Hf⁵¹⁺ with a weaker or stronger exclusion principle

Hf⁵¹⁺ (scandium-like hafnium) has 21 electrons and a fixed nucleus, with H = Σᵢ(−½∇ᵢ² − 72/rᵢ) + W (continuum, nonrelativistic, atomic units), where W sums 1/rᵢⱼ over 210 pairs. Suppose that the electrons were fermions with g spin states: g = 2 is the real case, and g = 21 has the same lowest energy as bosons. Bound the lowest energy E(g) for g = 1, 2, 5, 6, 12 and 21.

Bounds on energies and on their ratios are rounded outwards (lower ones down, upper ones up). Gaps and percentages come from the printed numbers.

Without W, shell n holds gn² particles at −2592/n²:

g | shell populations | Σ 1/(2n²) | E(g) ≥
1 | 1, 4, 9, 7 | 55/32 | −8910
2 | 2, 8, 11 | 47/18 | −13536
5 | 5, 16 | 9/2 | −23328
6 | 6, 15 | 39/8 | −25272
12 | 12, 9 | 57/8 | −36936
21 | 21 | 21/2 | −54432

Smearing the 21 electrons to Gaussians of width s lowers their repulsion, and their difference from a screening charge (charges q shaped like exp(−r²/a²)) has a positive Coulomb energy. Dropping that square gives Onsager's inequality W ≥ Σᵢu(rᵢ) − D, with u(r) = maxₛ[Σq erf(r/√(a² + s²))/r − 1/(√(2π)s)] and D = ΣΣqq′/√(π(a² + a′²)). That leaves independent electrons, whose lowest levels we add up. This holds for every g, with g(2l + 1) places in each level of −½∇² − 72/r + u.

For g = 1, (q, a) = (1.1, 0.028), (3, 0.063), (8.1, 0.14), (8.8, 0.33) gives D ≤ 1003.87 and, per electron, the lower bounds 1s −2436.50, 2s −526.36, 2p³ −519.22, 3s −203.77, 3p³ −199.96, 3d⁵ −192.59, 4s −104.67, 4p³ −102.75, 4d³ −99.19, so E(1) ≥ −6997.61 − 1003.87 ≥ −8002. Hartree–Fock for 1s 2s 2p³ 3s 3p³ 3d⁵ 4s 4p³ 4d³ gives E(1) ≤ −7927.

For g = 2, (q, a) = (1.8, 0.021), (6.9, 0.062), (12.2, 0.18) gives D ≤ 1547.55 (the unrounded sum of self-energies near 61.6, 306, 330 and cross terms near 214, 137, 499) and, per electron, the lower bounds 1s² −2361.08, 2s² −489.88, 2p⁶ −476.90, 3s² −189.49, 3p⁶ −184.02, 3d³ −174.60, so E(2) ≥ −10570.22 − 1547.55 ≥ −12118. Hartree–Fock for [Ar] 3d³ gives E(2) ≤ −11962.

For g = 5, (q, a) = (3.1, 0.015), (5.3, 0.042), (12.5, 0.087) gives D ≤ 2923.67 and, per electron, the lower bounds 1s⁵ −2207.81, 2s⁵ −434.90, 2p¹¹ −411.34, so E(5) ≥ −17738.29 − 2923.67 ≥ −20662. Hartree–Fock for 1s⁵ 2s⁵ 2p¹¹ gives E(5) ≤ −20302.

For g = 6, (q, a) = (1.6, 0.011), (3.9, 0.022), (8.2, 0.062), (7.2, 0.1) gives D ≤ 3082.88 and, per electron, the lower bounds 1s⁶ −2185.75, 2s⁶ −432.79, 2p⁹ −408.74, so E(6) ≥ −19389.90 − 3082.88 ≥ −22473. Hartree–Fock for 1s⁶ 2s⁶ 2p⁹ gives E(6) ≤ −22077.

For g = 12, (q, a) = (2, 0.0092), (6.9, 0.018), (3.8, 0.039), (8.2, 0.095) gives D ≤ 4528.41 and, per electron, the lower bounds 1s¹² −2049.11, 2s⁹ −416.25, so E(12) ≥ −28335.57 − 4528.41 ≥ −32864. Hartree–Fock for 1s¹² 2s⁹ gives E(12) ≤ −32186.

For g = 21, (q, a) = (3.1, 0.0089), (11.2, 0.018), (6.6, 0.034) gives D ≤ 8498.15 (the unrounded sum of self-energies near 431, 2780, 511 and cross terms near 1951, 657, 2168) and, per electron, the lower bounds 1s²¹ −1817.32, so E(21) ≥ −38163.72 − 8498.15 ≥ −46662. Hartree–Fock for 1s²¹ gives E(21) ≤ −45449. By hand, 21 copies of exp(−ζr) with ζ = 72 − 5 × 20/16 = 65.75 give −21ζ²/2 ≤ −45392.

Each gap, split by evaluating the steps in the determinant, against its exchange and self-interaction energy X (uncertified):

g | gap | gap/upper bound's size | smearing loss | dropped square | the rest | X | gap/X
1 | 75 | 0.95% | 28 | 45 | 2 | 138 | 0.54
2 | 156 | 1.3% | 71 | 84 | 1 | 174 | 0.90
5 | 360 | 1.8% | 167 | 190 | 3 | 244 | 1.5
6 | 396 | 1.8% | 182 | 211 | 3 | 253 | 1.6
12 | 678 | 2.1% | 302 | 372 | 4 | 307 | 2.2
21 | 1213 | 2.7% | 519 | 686 | 8 | 426 | 2.8

Thomas–Fermi theory would make E proportional to g^(2/3), which ratios of the bounds can test.

g | (g/2)^(2/3) | E(g)/E(2), certified | that scaling is
1 | 0.630 | 0.654 to 0.669 | too small
5 | 1.842 | 1.675 to 1.728 | too large
6 | 2.080 | 1.821 to 1.879 | too large
12 | 3.302 | 2.656 to 2.748 | too large
21 | 4.795 | 3.750 to 3.901 | too large

So the exclusion principle costs Hf⁵¹⁺ between 33331 and 34700 hartree.